Magnetization steps of spins 1/2 and 3/2 on a square trapezohedron

Sites 1…8 have spin s = 1/2; sites 9, 10 have spin s = 3/2. H = Σ J Sᵢ·Sⱼ over 16 bonds:
J = 1 on 1–2, 1–8, 1–9, 2–3, 2–10, 3–4, 3–9, 4–5, 4–10, 5–6, 5–9, 6–7, 6–10, 7–8, 7–9, 8–10
Bound the lowest energy E(S) of each total spin. With M the total Sᶻ, which M are provably the ground state's in H − hM?

Bounds on E(S) are rounded outwards (lower ones down, upper ones up), and the largest ε is rounded up. Gaps, steps and percentages come from the printed numbers.

The polarized state has E(7) = 8×0.25 + 8×0.75 = 8. A magnon Σ uᵢS⁻ᵢ lowers this by ε if εuᵢ = Σⱼ J sⱼ(uᵢ − uⱼ). Here Σⱼ J sⱼ is 2.5 on {1…8} and 2 on {9,10}, which leads to ε(ε − 5/2)²(ε − 7/2)(ε² − (11/2)ε + 4)(ε² − 5ε + 23/4)² = 0. The largest ε is the top root of ε² − (11/2)ε + 4, just under 4.6375. With each spin split into 2s spins 1/2, magnons are bosons whose hard cores and SᶻSᶻ repulsion (J > 0) only raise the energy, so E(7 − k) ≥ 8 − 4.6375k, and ε is the saturation field.

For S = 3, split H − (24/7)M into solvable pieces and their symmetry images, whose minima add up to a lower bound. S(A) sums the spins on the sites A, and a ⊗ b → c gives the sizes of two spins and of their sum. M′ is a piece's own M:
  (3/7) S₁·S₂ − (3/7)M′ is least at 1/2 ⊗ 1/2 → 0: (3/7)×(−3/4) − (3/7)×0 = −9/28; likewise S₁·S₈, S₂·S₃, S₃·S₄, S₄·S₅, S₅·S₆, S₆·S₇ and S₇·S₈
  (1/7) S₉·S(1,3,5) − (2/7)M′ is least at 3/2 ⊗ 3/2 → 1: (1/7)×(−11/4) − (2/7)×1 = −19/28 [8 images]
  (2/7) S(1,3)·S(2,9) − (4/7)M′ is least at 1 ⊗ 2 → 1: (2/7)×(−3) − (4/7)×1 = −10/7 [8 images]
Bonds in several pieces get their full J: 3/7 + 2×2/7 = 1 on 1–2; 2×2/7 + 3×1/7 = 1 on 1–9 (and bonds equivalent by symmetry). The pieces' fields total 3×4/7 + 2×3/7 + 3×2/7 = 24/7 on 1…8; 4×4/7 + 4×2/7 = 24/7 on 9, 10. The sum is −8×9/28 − 8×19/28 − 8×10/7 = −136/7, so at M = S, E(S) ≥ −136/7 + (24/7)S.

A moment bound minimizes ⟨H⟩ requiring only ⟨O†O⟩ ≥ 0 for spin polynomials O of a given degree (at degree 3, scalars and vectors on connected sites), and that S² acts as S(S+1) in the moments used. From degree 2 it also uses two facts about a sector's lowest state: ⟨[H, Sᵢ·Sⱼ×Sₖ]⟩ = 0, and ⟨[O, [H, O]]⟩ ≥ 0 for O = Σ c Sᵢ·Sⱼ. At S = 3 the sizes are 7 (<0.1 s), 72 (<0.1 s) and 297 (0.2 s) moments. Certified bounds on E(S), with the pieces retuned for each S:
S | multiplets | magnons ≥ | pieces ≥ | degree 1 ≥ | degree 2 ≥ | degree 3 ≥ | trial ≤
6 | 9 | 3.362 | 3.333 | −5.452 | 3.305 | 3.362 | 3.363
5 | 37 | −1.275 | −1.334 | −9.446 | −0.833 | −0.737 | −0.730
4 | 93 | −5.913 | −5.715 | −12.772 | −4.289 | −4.196 | −4.170
3 | 161 | −10.550 | −9.143 | −15.432 | −7.035 | −6.955 | −6.922
2 | 201 | −15.188 | −10.750 | −17.425 | −9.069 | −9.003 | −8.976
1 | 173 | −19.825 | −11.500 | −18.753 | −10.397 | −10.349 | −10.332
0 | 69 | −24.463 | −11.500 | −19.417 | −11.031 | −11.004 | −11.002

Relative to the spectrum's width, about 8 + 11.002 = 19.002, the worst gaps to the trial energies are 71% for magnons (at S = 0), 12% for pieces (at S = 3), 46% for degree 1 (at S = 6), 0.63% for degree 2 (at S = 4) and 0.17% for degree 3 (at S = 3).

M = S is lowest wherever its trial energy − hS is below the lower bound − hS′ of every other spin S′. That proves these steps below saturation:
  M = 0 between h = 0 and −10.349 + 11.002 = 0.653
  M = 1 between h = −10.332 + 11.004 = 0.672 and −9.003 + 10.332 = 1.329
  M = 2 between h = −8.976 + 10.349 = 1.373 and −6.955 + 8.976 = 2.021
  M = 3 between h = −6.922 + 9.003 = 2.081 and −4.196 + 6.922 = 2.726
  M = 4 between h = −4.17 + 6.955 = 2.785 and −0.737 + 4.17 = 3.433
  M = 5 between h = −0.73 + 4.196 = 3.466 and 3.362 + 0.73 = 4.092
  M = 6 between h = 3.363 + 0.737 = 4.1 and 8 − 3.363 = 4.637
The widest of these, at 1/7 of the full M, spans 14% of the saturation field. The graph is bipartite, so Lieb–Mattis gives S = 0 at h = 0 without any numerics.